Classical spins with compass and single-ion terms on the bcc lattice, with J₁, J₂, K₂ and A

The infinite bcc lattice consists of the integer points (x, y, z) with all three coordinates even or all odd, with metric R² = x² + y² + z². Each site has a classical unit vector S in three dimensions, and each pair of class 1 has the energy J₁ S·S′ and each pair of class 2 has the energy J₂ S·S′ + K₂(n·S)(n·S′). For the separation (x, y, z) from S to S′, n is the shortest integer vector along it. Each site adds A S_z².

class | R² | example | pairs per site
1 | 3 | (0,0,0) to (1,1,1) | 4
2 | 4 | (0,0,0) to (2,0,0) | 3

Bound the ground-state energy per site, E₀, for (J₁, J₂, K₂, A) = (4, 2, 3, 2), (4, −2, −2, 1), (−2, −2, −3, −2) and (−1, 2, −1, −3).

Lower bounds given as decimals are rounded down. Gaps come from the printed bounds.

The Luttinger–Tisza method relaxes |S| = 1 on every site to ⟨|S|²⟩ = 1 on average. The energy is then a quadratic form in Fourier modes, so E₀ ≥ min λ(k), where λ is the lowest eigenvalue of Λ = ½ Σ M e^(ik·r), summed over the separations r, with M the matrix of a bond S·MS′ (and twice the single-ion matrix at r = 0). Here k·r = ux + vy + wz. The nonzero upper entries are
Λ(x,x) = 4J₁ cos u cos v cos w + J₂(cos 2u + cos 2v + cos 2w) + K₂ cos 2u
Λ(y,y) = 4J₁ cos u cos v cos w + J₂(cos 2u + cos 2v + cos 2w) + K₂ cos 2v
Λ(z,z) = 4J₁ cos u cos v cos w + J₂(cos 2u + cos 2v + cos 2w) + K₂ cos 2w + A

Symmetric points of the zone, with some exact eigenvalues, are:
k₁ = (0°, 0°, 0°): 4J₁ + 3J₂ + K₂ (×2), 4J₁ + 3J₂ + K₂ + A
k₂ = (180°, 0°, 0°): 3J₂ + K₂ − 4J₁ (×2), 3J₂ + K₂ + A − 4J₁
k₃ = (90°, 90°, 0°): −J₂ − K₂ (×2), K₂ + A − J₂
k₄ = (90°, 0°, 90°): −J₂ − K₂, A − J₂ − K₂, K₂ − J₂
k₅ = (90°, 90°, 90°): −3J₂ − K₂ (×2), A − 3J₂ − K₂

For (4, 2, 3, 2), the largest singular value of M is 4 in class 1 and 5 in class 2, and the single-ion term is at least 0, so term by term E₀ ≥ −4·4 − 3·5 = −31.
In floating point, λ = 25, −7, −5, −5, −9 at the symmetric points. The least found is −9, at k₅. A grid of N steps along each reciprocal period misses at most B(2π/N)²/8, where B sums bounds on Λ's second derivatives in those phases. With B = 45, the grids N = 8, 64, 8192 (refined only where needed, in interval arithmetic) each have the least λ = −9, and so prove E₀ ≥ −12.5, −9.055, −9.0001, in 0.3 s.
Collinear spins with periods (2,2,0), (2,0,2), (0,2,2), pointing along [0,−1,0] at (0,0,0), (1,1,1); [0,1,0] at (2,0,0), (3,1,1), have energies per site, coupling by coupling, of (0, −6, −3, 0) and E = −9. So −9.0001 ≤ E₀ ≤ −9. Relative to the size of the upper bound, the gaps were 244% (terms) and 0.0011% (Luttinger–Tisza, all from the grid and rounding).

For (4, −2, −2, 1), the largest singular value of M is 4 in class 1 and 4 in class 2, and the single-ion term is at least 0, so term by term E₀ ≥ −4·4 − 3·4 = −28.
Here λ = 8, −24, 1, 0, 8 at the symmetric points. The least found is −24, at k₂. With B = 42, the grids N = 8, 64, 8192 each have the least λ = −24, and so prove E₀ ≥ −27.3, −24.051, −24.0001.
Collinear spins with periods (2,0,0), (0,2,0), (0,0,2), pointing along [−1,0,0] at (0,0,0); [1,0,0] at (1,1,1), have energies (−16, −6, −2, 0) and E = −24. So −24.0001 ≤ E₀ ≤ −24. The gaps were 17% (terms) and 0.00042% (Luttinger–Tisza, all from the grid and rounding).

For (−2, −2, −3, −2), the largest singular value of M is 2 in class 1 and 5 in class 2, and the single-ion term is at least −2, so term by term E₀ ≥ −4·2 − 3·5 − 2 = −25.
Here λ = −19, −3, −3, −1, 7 at the symmetric points. The least found is −19, at k₁. With B = 33, the grids N = 8, 64, 8192 each have the least λ = −19, and so prove E₀ ≥ −21.6, −19.040, −19.0001.
Parallel spins along (0,0,1) have energies (−8, −6, −3, −2) and E = −19. So −19.0001 ≤ E₀ ≤ −19. The gaps were 32% (terms) and 0.00053% (Luttinger–Tisza, all from the grid and rounding).

For (−1, 2, −1, −3), the largest singular value of M is 1 in class 1 and 2 in class 2, and the single-ion term is at least −3, so term by term E₀ ≥ −4·1 − 3·2 − 3 = −13.
Here λ = −2, 6, −6, −4, −8 at the symmetric points. The least found is −8, at k₅. With B = 18, the grids N = 8, 64, 8192 each have the least λ = −8, and so prove E₀ ≥ −9.4, −8.022, −8.0001, in 0.2 s.
Collinear spins with periods (2,2,0), (2,0,2), (0,2,2), pointing along [0,0,1] at (0,0,0), (3,1,1); [0,0,−1] at (2,0,0), (1,1,1), have energies (0, −6, 1, −3) and E = −8. So −8.0001 ≤ E₀ ≤ −8. The gaps were 63% (terms) and 0.0013% (Luttinger–Tisza, all from the grid and rounding).